Choosing operators to bound an ionization energy: the π electrons of the anion [CH-]1CO1 with its C2–O bond stretched to 2.20 Å

The anion C₂H₃O⁻ (SMILES [CH-]1CO1, with its heavy atoms numbered from the left), with its C2–O bond stretched from 1.39 to 2.20 Å. Bond lengths in Å: C1–C2 1.32; C1–O 1.24. We keep 4 electrons in 3 localized RHF/6-31G* orbitals, and freeze the other 20. Filled in the mean field: 1 = π(C1–O), 2 = π(C1–C2). Empty: 3 = p(C1) − p(C2) − p(O).

Let a_p and b_p remove an up and a down electron from orbital p, and E_pq = a_p†a_q + b_p†b_q. Then H = Σ h_pq E_pq + ½ Σ (pq|rs) (E_pq E_rs − δ_qr E_ps) is defined by these rounded integrals, with h_pq = h_qp and (pq|rs) = (qp|rs) = (rs|pq). Any others are set to zero. That can drop small repulsion integrals. With that and the rounding, this H is only a model of the active space. Energies are in millihartree.
h11 = −1400, h22 = −1128, h33 = −912, h12 = −105, h13 = 44, h23 = −83
(11|11) = 656, (11|22) = 280, (11|33) = 415, (22|22) = 468, (22|33) = 420, (33|33) = 496
(12|12) = 13, (13|13) = 85, (23|23) = 102
(11|12) = 3, (11|13) = −122, (11|23) = 71, (22|13) = 54, (22|23) = −41, (33|12) = 23, (33|13) = 31, (33|23) = 51
(12|13) = 17, (12|23) = 30, (13|23) = 2

Let E₁ be the lowest energy of this finite-basis H for 4 electrons with total spin 0 (sector 1), and E₂ that for 3 electrons with total spin 1/2 (sector 2), in the same orbitals. To bound E₂ − E₁ we need both energies from both sides. ⟨H⟩ is linear in the moments γ_pq = ⟨E_pq⟩ and Γ(pq|rs) = ⟨E_pq E_rs⟩ − δ_qr γ_ps, the spin-free one- and two-electron reduced density matrices (RDMs). As H is real, we can take the state to be real, with γ_pq = γ_qp and Γ(pq|rs) = Γ(rs|pq) = Γ(qp|sr). Minimizing ⟨H⟩ over all values of the moments that meet a chosen set of necessary conditions is a semidefinite program, and gives a lower bound (the variational 2-RDM method, or bootstrap).

Our operators are the excitations E_pq, the triplet excitations M_pq = √6 b_p†a_q, the singlet pairs S_pq = b_q a_p + b_p a_q, the triplet pairs T_pq = √6 a_q a_p, the hole pairs S† and T†, and c_p = √2 a_p and c†. The square roots only clear fractions. Averaging a state over all directions of its spin leaves γ and Γ unchanged, so we always do so, for trial states too. Then γ and Γ determine the averages of our operators' products. Normal ordering gives
⟨M_pq†M_rs⟩ = 3δ_pr γ_qs − Γ(qp|rs) − 2Γ(qs|rp)
⟨S_pq†S_rs⟩ = Γ(pr|qs) + Γ(ps|qr)
For holes, add 2δ_pq w_rs + 2δ_rs w_pq − δ_ps w_rq − δ_rq w_ps to each Γ(pq|rs), where w = δ − γ.

The N-representability conditions that we impose are:
- Sum rules, two for the number of electrons and one for the total spin: in sector 1, Σ γ_pp = 4, Σ_r Γ(pq|rr) = 3γ_pq and Σ_r Γ(pr|rq) = 0, and in sector 2, Σ γ_pp = 3, Σ_r Γ(pq|rr) = 2γ_pq and Σ Γ(pq|qp) = 0.
- Box bounds: 0 ≤ γ_pp ≤ 2, 0 ≤ Γ(pp|qq) ≤ 4, and any other γ is within ±1 and Γ within ±2.
- ⟨A†A⟩ ≥ 0 for each single operator A above.
- The square O†O has ⟨O†O⟩ ≥ 0 for every real combination O of the operators in a chosen basis, so that their moment matrix ⟨A†B⟩ is positive semidefinite. It has a block for each type of operator, and the constant 1 counts as type E. Complete blocks give the P (S, T), Q (S†, T†) and G (E, M) conditions. With only two holes, as in sector 1, Q alone would already be exact.

This H is small enough to diagonalize, so we do that first. To make a trial state for each sector, we take the main kets of its exact lowest state, and optimize and round their amplitudes. Each trial state, which we don't normalize, gives an upper bound. In its kets, pq creates the singlet pair a_p†b_q† + a_q†b_p†, pp creates a_p†b_p†, and a lone p creates a_p†.
ψ₁ = 100|11 22⟩ − 12|11 33⟩ − 7|22 33⟩ + 2|11 23⟩ − |12 33⟩ + |13 22⟩
Its energy is U₁ ≈ −2856.320, and its correlation energy, counted from its first ket, is 18.3. The orbitals hold 1.99, 1.97 and 0.04 electrons.

ψ₂ = 100|11 2⟩ − 73|22 1⟩ − 16|11 3⟩ + 13|13 2⟩ + 13|22 3⟩ − 11|33 2⟩ + 10|33 1⟩
Its energy is U₂ ≈ −2827.757, and its correlation energy, counted from the determinant of its most occupied natural orbitals, is 35. The orbitals hold 1.61, 1.32 and 0.07 electrons. We also solve each sector with complete blocks beforehand, and use those bounds and the exact energies to decide when to stop.

Each sector's gap is its U minus its lower bound, a gain is a rise of that bound, and the window on E₂ − E₁ is the sum of the two gaps. We use one basis for both sectors. We start with the operators that act only within orbitals {1} or {2, 3}:
Complete blocks: c, c†
Block E: all but E12, E13, E21 and E31
Block M: M11, M22, M23, M32, M33
Block S: all but S12 and S13
Block S†: all but S12† and S13†
Block T: T23
Block T†: T23†
The bounds are then −3927 and −3979.

At each step we look for single operators or groups of up to three that would rule out either sector's minimizer, and shortlist them by cheap estimates that use the trial states. We try each candidate by solving both sectors again, and keep the one that narrows the window most per operator. Those that we show or work through are picked afterwards: the winner, the best for each sector alone, and a sample that favours the better ones. We give each with the lowest eigenvalue that its block would have at each sector's minimizer. It can gain only where that is negative. Choices are made before rounding, and ties or very near ties are broken arbitrarily. Gains, losses and computed bounds follow from the rounded gaps, so a very small gain or loss shows as zero. Moments, matrix entries, weights and other diagnostics are each rounded from unrounded values, so they can disagree in the last digits, or show as zero when small. Numbers are computed in floating point unless they are called proved. Proved bounds are rounded outwards, and their differences come from the printed numbers. By the minimizer we mean the optimal moments, taken near their analytic centre if they aren't unique.

The dual solution is a certificate: it writes ⟨H⟩ as the bound plus nonnegative terms, such as weighted squares. A term's slack is its value in ψ, so the slacks add up to the gap and show where the bound, or ψ, falls short. In a tight certificate, an operator's square can therefore have a large weight only if the operator nearly annihilates ψ. A certificate's split into squares isn't unique, so squares that we quote in different places can come from different splits.

Step 1. The gaps are 1071 and 1151. We try 16 candidates, and show 9.
Sector 2. Slack in each block or other part of the certificate, leaving out any that rounds to zero: box bounds 992, single operators 6, M 10, S 13, S† 8, c 77, c† 45.
Sector 2. Terms with most slack, taking at most one from each block: 306(2 − Γ(11|13)) has 560; 60(2 + Γ(12|23)) has 119; 60(2 + Γ(12|32)) has 115.
Sector 2. The off-diagonal moments that lower the minimizer's energy most, relative to ψ₂, are Γ(11|13) = 2 (0.17 in ψ₂; coefficient −244 in ⟨H⟩, counting every term with this moment), Γ(13|22) = −2 (0.03 in ψ₂; coefficient 108 in ⟨H⟩) and Γ(12|23) = −2 (−0.01 in ψ₂; coefficient 60 in ⟨H⟩).
The minimizer in sector 1 has Γ(12|22) = 2 (0.00 in ψ₁; coefficient 0 in ⟨H⟩), γ22 = 1.97, Γ(11|22) = 3.86, Γ(12|21) = −1.93 and Γ(22|22) = 1.97. For O = M12 + M22,
⟨O†O⟩ = [3γ22 − 2Γ(11|22) − Γ(12|21)] + [3γ22 − 3Γ(22|22)] − 6Γ(12|22) = 0.12 + 0.00 − 12.00 = −11.88, against less than 0.1 in ψ₁.
add | eigenvalue in sector 1 | in sector 2 | gain in sector 1 | in sector 2
E12 | −3.4 | −3.5 | 236 | 296
E31 | −3.1 | −3.5 | 629 | 488
M12 | −11 | −10 | 382 | 333
M13 | −11 | −13 | 935 | 781
M21 | −10 | −9.4 | 354 | 312
M31 | −8.0 | −10 | 669 | 586
S12 | −4.9 | −6.2 | 222 | 332
S13 | −6.1 | −6.9 | 689 | 651
S13† | −7.3 | −7.8 | 1015 | 872
We keep S13†. Since S13† puts an electron into the nearly full π(C1–O), it nearly annihilates ψ₁, and its square averages to only 0.0004 there. The new certificate in sector 1 has S13† in the square of S13† − 0.71 S11† − 0.18 S33† + 0.1 S22† + …, with weight 145, and its cross terms with S13† supply all of the coefficient 60 of Γ(12|32) in ⟨H⟩.

Step 2. The gaps are 56.1 and 278.5. We try 14 candidates, and show 7.
The minimizer in sector 2 has Γ(12|22) = 2 (0.44 in ψ₂; coefficient 0 in ⟨H⟩). For A = S12† and B = S22†,
⟨A†A⟩ = 2 − γ11 − γ22 + Γ(11|22) + Γ(12|21) = 0
⟨A†B⟩ = −2γ12 + 2Γ(12|22) = 2.97, ⟨B†B⟩ = 4 − 4γ22 + 2Γ(22|22) = 0.25
So O = A − B has ⟨O†O⟩ = −5.7, against 0.14 in ψ₂.
add | eigenvalue 1 | eigenvalue 2 | gain 1 | gain 2
E13 | −1.6 | −2.6 | 40.9 | 109.1
E21 | −2.9 | −2.9 | 45.9 | 161.8
M12 | −8.4 | −5.3 | 12.0 | 85.5
M13 | −5.2 | −6.6 | 42.6 | 174.5
S12 | −4.9 | −5.3 | 31.6 | 210.4
S12† | −6.5 | −5.0 | 56.1 | 233.8
T12 | 0.0040 | −0.76 | 0.0 | 30.6
We keep S12†, which puts a singlet pair into π(C1–O) and π(C1–C2). The new certificate in sector 2 has S12† in the square of S12† + 0.6 S23† + 0.35 S13† − 0.21 S22† + …, with weight 50, and its cross terms with S12† supply all of the coefficient 60 of Γ(12|23) in ⟨H⟩.

Step 3. The gaps are 0.033 and 44.7. We try 17 candidates, and show 8.
Sector 1. Terms with most slack: the square of S12† − 0.34 S11† + 0.31 S23† − 0.18 S13† + … with weight 239 has 0.032.
Sector 2. Terms with most slack: the square of c1† + 0.82 c2† + 0.14 c3† with weight 123 has 17; the square of S11† − 0.9 S13† − 0.73 S22† + 0.45 S23† + … with weight 43 has 11; the square of S33 + 0.31 S11 + 0.3 S22 − 0.3 S23 with weight 58 has 8.
The minimizer in sector 2 has Γ(13|32) = 0.36 (−0.03 in ψ₂; coefficient 4 in ⟨H⟩), Γ(11|33) = 0.07, Γ(12|33) = 0.03, Γ(13|31) = −0.07, Γ(22|33) = 0.10 and Γ(23|32) = −0.04. For O = S13 − 0.9 S23,
⟨O†O⟩ = [Γ(11|33) + Γ(13|31)] + 0.81[Γ(22|33) + Γ(23|32)] − 1.8[Γ(12|33) + Γ(13|32)] = 0.00 + 0.05 − 0.70 = −0.65, against 0.16 in ψ₂.
add | eigenvalue 1 | eigenvalue 2 | gain 1 | gain 2
E13 | 0 | −0.42 | 0.000 | 26.9
M12 | 0 | −0.66 | 0.000 | 11.8
M12, M13, M21 | 0 | −1.2 | 0.000 | 27.8
M12, M13, M31 | 0 | −1.2 | 0.000 | 29.5
M31 | 0 | −0.59 | 0.000 | 6.0
S12 | 0.0011 | −0.56 | 0.000 | 12.1
S13 | 0.0025 | −0.61 | 0.000 | 36.1
T12, T13 | 0.028 | −0.36 | 0.000 | 4.2
We keep S13. To see why S13 and S11 go together, note that S13|13 2⟩ = S11|11 2⟩. These kets have amplitudes 13 and 100 in ψ₂, so they cancel in S13 − 0.13 S11. Its square averages to 0.018 in ψ₂, against 0.063 for S13 alone. The new certificate in sector 2 has S13 in the square of S23 − 0.66 S13 − 0.21 S22 + 0.15 S11 + …, with weight 120, and its cross terms with S13 supply −48 of the coefficient −244 of Γ(11|13) in ⟨H⟩.

Step 4. The gaps are 0.033 and 8.58. We try 6 candidates.
Sector 2. Terms with most slack: the square of c1† + 0.75 c2† + 0.04 c3† with weight 28 has 3.0; the square of S11† − 0.85 S12† + 0.19 S22† + 0.13 S23† + … with weight 59 has 1.6; the square of S33 − 0.57 S23 + 0.4 S13 + 0.36 S22 + … with weight 61 has 1.6.
The minimizer in sector 2 has Γ(12|22) = 0.53 (0.44 in ψ₂; coefficient 0 in ⟨H⟩), Γ(11|12) = 0.56 (0.46 in ψ₂; coefficient 6 in ⟨H⟩), Γ(11|11) = 1.23, Γ(11|22) = 1.87, Γ(12|12) = −0.01, Γ(12|21) = −0.97 and Γ(22|22) = 0.60. For O = S12 − 0.7 S22 − 0.4 S11,
⟨O†O⟩ = [Γ(11|22) + Γ(12|21)] + 0.98Γ(22|22) + 0.32Γ(11|11) − 2.8Γ(12|22) − 1.6Γ(11|12) + 1.12Γ(12|12) = 0.90 + 0.59 + 0.39 − 1.48 − 0.90 − 0.01 = −0.51, against 0.024 in ψ₂.
add | eigenvalue 1 | eigenvalue 2 | gain 1 | gain 2
E12 | 0 | −0.13 | 0.000 | 3.08
E21 | 0 | −0.15 | 0.000 | 3.28
M12 | 0 | −0.10 | 0.000 | 1.18
M21 | 0 | −0.27 | 0.000 | 2.69
S12 | 0.0011 | −0.42 | 0.000 | 5.60
T13† | 0 | −0.33 | 0.000 | 2.79
We keep S12, which takes a singlet pair from π(C1–O) and π(C1–C2). Note that S12|11 2⟩ = −0.5 S22|22 1⟩. These kets have amplitudes 100 and −73 in ψ₂, so they cancel in S12 − 0.68 S22. Its square averages to 0.38 in ψ₂, against 1.0 for S12 alone. The new certificate in sector 2 has S12 in the square of S12 − 0.75 S22 + 0.54 S23 − 0.41 S11 + …, with weight 29, and its cross terms with S12 supply 31 of the coefficient 108 of Γ(13|22) in ⟨H⟩.

Step 5. The gaps are 0.033 and 2.983. We try 7 candidates.
add | eigenvalue 1 | eigenvalue 2 | gain 1 | gain 2
E12, E31 | 0 | −0.00024 | 0.000 | 0.042
E13, E21 | 0 | −0.00055 | 0.000 | 0.086
E13, E21, E31 | 0 | −0.0011 | 0.000 | 0.110
E21, E31 | 0 | −0.00095 | 0.000 | 0.086
M12, M13, M31 | 0 | −0.013 | 0.000 | 0.859
M13, M21, M31 | 0 | −0.016 | 0.000 | 1.106
M13, M31 | 0 | −0.0094 | 0.000 | 0.729
We keep M13, M21 and M31. Note that M13|33 2⟩ = −M31|11 2⟩. These kets have amplitudes −11 and 100 in ψ₂, so they cancel in M13 − 0.11 M31. Its square averages to 0.062 in ψ₂, against 0.094 for M13 alone. The new certificate in sector 2 has M31 in the square of M13 + 0.8 M23 − 0.27 M21 − 0.14 M31 + …, with weight 64, and its cross terms with M31 supply 52 of the coefficient 85 of Γ(13|13) in ⟨H⟩.

With 7 operators added, the gaps are 0.033 and 1.877. We stop here, because little is left to gain in this way. Complete blocks would leave 0.033 and 1.676.

The sum-of-squares certificate for the conditions that we chose, rounded to rational numbers and verified in exact arithmetic, proves E₁ ≥ −2856.354. These are some of its main squares:
weight | operator | slack
220 | S11† − 0.3 S13† + 0.09 S12† + 0.07 S33† + … | 0.002
128 | S22† + 0.12 S33† + 0.07 S12† | <0.0001
55 | M13 + 0.12 M23 − 0.07 M31 − 0.05 M22 + … | 0.006
50 | M23 + 0.12 M22 − 0.12 M32 − 0.03 M21 + … | 0.005
Note that S11†|22 33⟩ = S33†|11 22⟩. These kets have amplitudes −7 and 100 in ψ₁, so they cancel in S11† + 0.07 S33†. Its square averages to 0 in ψ₁, against 0.019 for S11† alone.

The sum-of-squares certificate for the conditions that we chose, rounded to rational numbers and verified in exact arithmetic, proves E₂ ≥ −2829.635. These are some of its main squares:
weight | operator | slack
94 | S11† − 0.69 S13† − 0.29 S12† − 0.26 S23† + … | 0.03
64 | M13 + 0.8 M23 − 0.27 M21 + 0.16 M33 + … | 0.68
34 | S13† + 0.79 S23† + 0.2 S12† + 0.05 S33† | 0.21
18 | S12 − 0.78 S22 − 0.73 S33 − 0.47 S11 | 0.41
The operator S13† + 0.7 S23† puts an electron into the combination of orbitals φ1 + 0.7φ2 (where φ_p is orbital p), which already holds 1.93 electrons. So its square averages to only 0.015 in ψ₂, against 0.38 for S13† alone.

With the trial states, we have proved −2856.354 ≤ E₁ ≤ −2856.320 and −2829.635 ≤ E₂ ≤ −2827.756, and so 26.685 ≤ E₂ − E₁ ≤ 28.598. In particular, sector 1 is the lower. This holds for this rounded H, and is not a bound for the real molecule. Our earlier diagonalization gave E₂ − E₁ ≈ 28.380.